Exactly solvable pieces for the SU(4) Heisenberg model on the J₁–J₂–J₃ square lattice, J = (1, 1, 1/2)

SU(4) spins, each with four colours, sit on the infinite J₁–J₂–J₃ square lattice. Its 2D cell has one site (A), and A(1,0) is A shifted by (1,0) cells. Each cell's six bonds form three symmetry classes:
class 1, J₁ = 1: A–A(1,0), A–A(0,1) (first neighbours, making a connected net)
class 2, J₂ = 1: A–A(1,1), A–A(1,−1) (second neighbours, making separate nets)
class 3, J₃ = 1/2: A–A(2,0), A–A(0,2) (third neighbours, making separate nets)
H = Σ J Pᵢⱼ counts each bond once, and Pᵢⱼ swaps two sites' colours. Bound the ground-state energy per site, e.

Decimal bounds are rounded outwards (lower ones down, upper ones up). Gaps and percentages come from the printed numbers.

Let pₖ be the mean of ⟨P⟩ over class k. The classes have 2, 2 and 2 bonds per site, so e = 2p₁ + 2p₂ + p₃. An operator inequality on a small piece, averaged over its symmetry copies, constrains p₁, p₂ and p₃ in any state. Minimizing e under such constraints gives a lower bound. A piece's sites are numbered as listed. The sum C of all swaps within a set equals Σ (column − row) over the boxes of its Young diagram, which has at most four rows, and subsets' diagrams combine by the Littlewood–Richardson rule. Diagrams are given by row lengths, in the order of the C terms.

Single bonds allow −1 ≤ p₁, p₂, p₃ ≤ 1, so e ≥ −5, with the optimum p = (−1, −1, −1).

Stars.
(a) On the eight-arm star {A, A(1,0), A(−1,0), A(0,1), A(0,−1), A(1,1), A(1,−1), A(−1,1), A(−1,−1)}, P₁₂+P₁₃+P₁₄+P₁₅+P₁₆+P₁₇+P₁₈+P₁₉ = C(1…9) − C(2…9) has minimum −3, at [3,3,2,1] [3,3,2] (C = −3, 0), [4,2,2,1] [4,2,2] (C = −1, 2), [4,3,1,1] [4,3,1] (C = 1, 4) and others, and next −2. Its bonds 1–2, 1–3, 1–4, 1–5 (class 1) and 1–6, 1–7, 1–8, 1–9 (class 2) give 4p₁ + 4p₂ ≥ −3, which the last optimum's −8 violates.
(b) On the twelve-arm star {A, A(1,0), A(−1,0), A(0,1), A(0,−1), A(2,0), A(−2,0), A(1,1), A(1,−1), A(−1,1), A(−1,−1), A(0,2), A(0,−2)}, P₁₂+P₁₃+P₁₄+P₁₅+P₁₆+P₁₇+P₁₈+P₁₉+P₁,₁₀+P₁,₁₁+P₁,₁₂+P₁,₁₃ = C(1…13) − C(2…13) has minimum −3, at [4³,1] [4³] (C = 3, 6), [5,4,3,1] [5,4,3] (C = 6, 9), [5,5,2,1] [5,5,2] (C = 9, 12) and others, and next −2. Its four class-1, four class-2 and four class-3 bonds give 4p₁ + 4p₂ + 4p₃ ≥ −3, which the last optimum's −12 violates.
By (a) and (b), e = (1/4)(4p₁ + 4p₂) + (1/4)(4p₁ + 4p₂ + 4p₃) ≥ −3/4 − 3/4 = −3/2, now at p = (0, −3/4, 0).

Simplices.
(c) On the 5-site simplex {A, A(1,0), A(−1,0), A(0,1), A(0,−1)}, P₁₂+P₁₃+P₁₄+P₁₅+P₂₃+P₂₄+P₂₅+P₃₄+P₃₅+P₄₅ = C(1…5) has minimum −5, at [2,1³], and next −2, at [2,2,1]. Its bonds 1–2, 1–3, 1–4, 1–5 (class 1), 2–4, 2–5, 3–4, 3–5 (class 2) and 2–3, 4–5 (class 3) give 4p₁ + 4p₂ + 2p₃ ≥ −5, which the last optimum's −3 satisfies.
They gain nothing, as p = (0, −3/4, 0) still satisfies all 5 inequalities kept for these pieces. The others aren't listed here.

Complete multipartite pieces.
(d) On the complete bipartite graph of 2 + 4 sites {A, A(1,0), A(0,1), A(0,−1), A(1,1), A(1,−1)}, P₁₃+P₁₄+P₁₅+P₁₆+P₂₃+P₂₄+P₂₅+P₂₆ = C(1…6) − C(3…6) − C(1,2) has minimum −4, at [2,2,1,1] [2,2] [1,1] (C = −5, 0, −1), [3,1³] [3,1] [1,1] (C = −3, 2, −1), [2,2,1,1] [2,1,1] [2] (C = −5, −2, 1) and others, and next −3. Its bonds 1–3, 1–4, 2–5, 2–6 (class 1) and 1–5, 1–6, 2–3, 2–4 (class 2) give 4p₁ + 4p₂ ≥ −4, which the last optimum's −3 satisfies.
They gain nothing, as p = (0, −3/4, 0) still satisfies all 21 inequalities kept for these pieces. The others aren't listed here.

Pieces with weighted inner bonds gain nothing, as p = (−1/4, −1/2, 0) has the same energy and satisfies the earlier ones and all 416 inequalities kept for these pieces, which aren't listed here.

Trial states give upper bounds.
A group of n sites, antisymmetrized in n colours, has P = −1 inside. Between groups of n and m sites with s colours in common, ⟨P⟩ = s/(nm).
Colour {A, A(−1,0), A(0,−1)} with 1,2,3, {A(1,0), A(0,1), A(1,1)} with 1,2,4, {A(0,2), A(1,2), A(0,3)} with 2,3,4 and {A(0,4), A(1,4), A(1,5)} with 1,3,4, and repeat by (2,3) and (2,−3). Then p₁ = (8 × (−1) + 16 × 2/9)/24 = −5/27, p₂ = (4 × (−1) + 20 × 2/9)/24 = 1/54 and p₃ = 2/9, so e ≤ −1/9 < −0.1111.
Colour {A, A(1,0), A(0,1), A(1,1)} with 1,2,3,4, and repeat by (2,0) and (0,2). Then p₁ = (4 × (−1) + 4 × 1/4)/8 = −3/8, p₂ = (2 × (−1) + 6 × 1/4)/8 = −1/16 and p₃ = 1/4, so e ≤ −5/8 = −0.625.
Random colours have e = 5/4, and the second state gains 15/8 on that.

Each row keeps the pieces above it, except in the last column. Gaps run from the exact fractions above to the −5/8 of the second state, relative to that gain.
pieces added | inequalities kept for these pieces (the strongest for each left side) | e ≥ | gap | e ≥ from these and single bonds
single bonds | 6 | −5.0000 | 233% | −5.0000
stars | 22 | −1.5000 | 47% | −1.5000
simplices | 5 | −1.5000 | 47% | −2.5000
complete multipartite pieces | 21 | −1.5000 | 47% | −2.0715
pieces with weighted inner bonds | 416 | −1.5000 | 47% | −2.0000
The last column also rests on:
  7p₁ + 4p₂ + 2p₃ ≥ −5, from equal weights on the complete multipartite graph of 1 + 1 + 6 sites {A, A(1,0), A(−1,0), A(0,1), A(0,−1), A(2,0), A(1,1), A(1,−1)}
  4p₁ + 5p₂ + 4p₃ ≥ −5, from equal weights on the complete multipartite graph of 1 + 1 + 6 sites {A, A(1,1), A(1,0), A(0,1), A(2,0), A(1,−1), A(−1,1), A(0,2)}
  8p₁ + 4p₂ + 8p₃ ≥ −8, from weights 2 (1–2, 1–3, 1–4, 1–5, 1–6, 1–7, 1–8, 1–9) and 1 (6–8, 6–9, 7–8, 7–9) on the 9-site piece {A, A(2,0), A(−2,0), A(0,2), A(0,−2), A(1,0), A(−1,0), A(0,1), A(0,−1)}
  8p₁ + 12p₂ ≥ −8, from weights 2 (1–2, 1–3, 1–4, 1–5, 1–6, 1–7, 1–8, 1–9) and 1 (6–8, 6–9, 7–8, 7–9) on the 9-site piece {A, A(1,1), A(1,−1), A(−1,1), A(−1,−1), A(1,0), A(−1,0), A(0,1), A(0,−1)}
  for simplices, e = (1/2)(4p₁ + 4p₂ + 2p₃) ≥ −5/2
  for complete multipartite pieces, e = (9/56)(4p₁ + 4p₂) + (1/14)(7p₁ + 4p₂ + 2p₃) + (3/14)(4p₁ + 5p₂ + 4p₃) ≥ −9/14 − 5/14 − 15/14 = −29/14
  for pieces with weighted inner bonds, e = (1/8)(8p₁ + 4p₂ + 8p₃) + (1/8)(8p₁ + 12p₂) ≥ −1 − 1 = −2
Of the inequalities kept in all rows together, 456 aren't printed above, as no bound in the table needs them.

So −1.5000 ≤ e ≤ −0.6250. The second state leaves slack 5/4 in (a) and 9/4 in (b). Multiplied by 1/4 and 1/4, that is 36% and 64% of the gap of 7/8. With e ≤ −5/8, single bonds and the lettered inequalities force −0.875 ≤ p₃ ≤ 0.875.

Varying J₃ alone also uses:
  4p₁ + 4p₃ ≥ −3, from equal weights on the eight-arm star {A, A(1,0), A(−1,0), A(0,1), A(0,−1), A(2,0), A(−2,0), A(0,2), A(0,−2)}
  8p₂ + 12p₃ ≥ −8, from weights 2 (1–2, 1–3, 1–4, 1–5, 1–6, 1–7, 1–8, 1–9) and 1 (6–8, 6–9, 7–8, 7–9) on the 9-site piece {A, A(2,0), A(−2,0), A(0,2), A(0,−2), A(1,1), A(−1,−1), A(1,−1), A(−1,1)}
The bound is then a broken line:
J₃ | optimal p | e ≥
0 to 1 | (−1/4, −1/2, 0) | −3/2
1 to 2 | (−1/12, 0, −2/3) | −1/6 − (4/3)J₃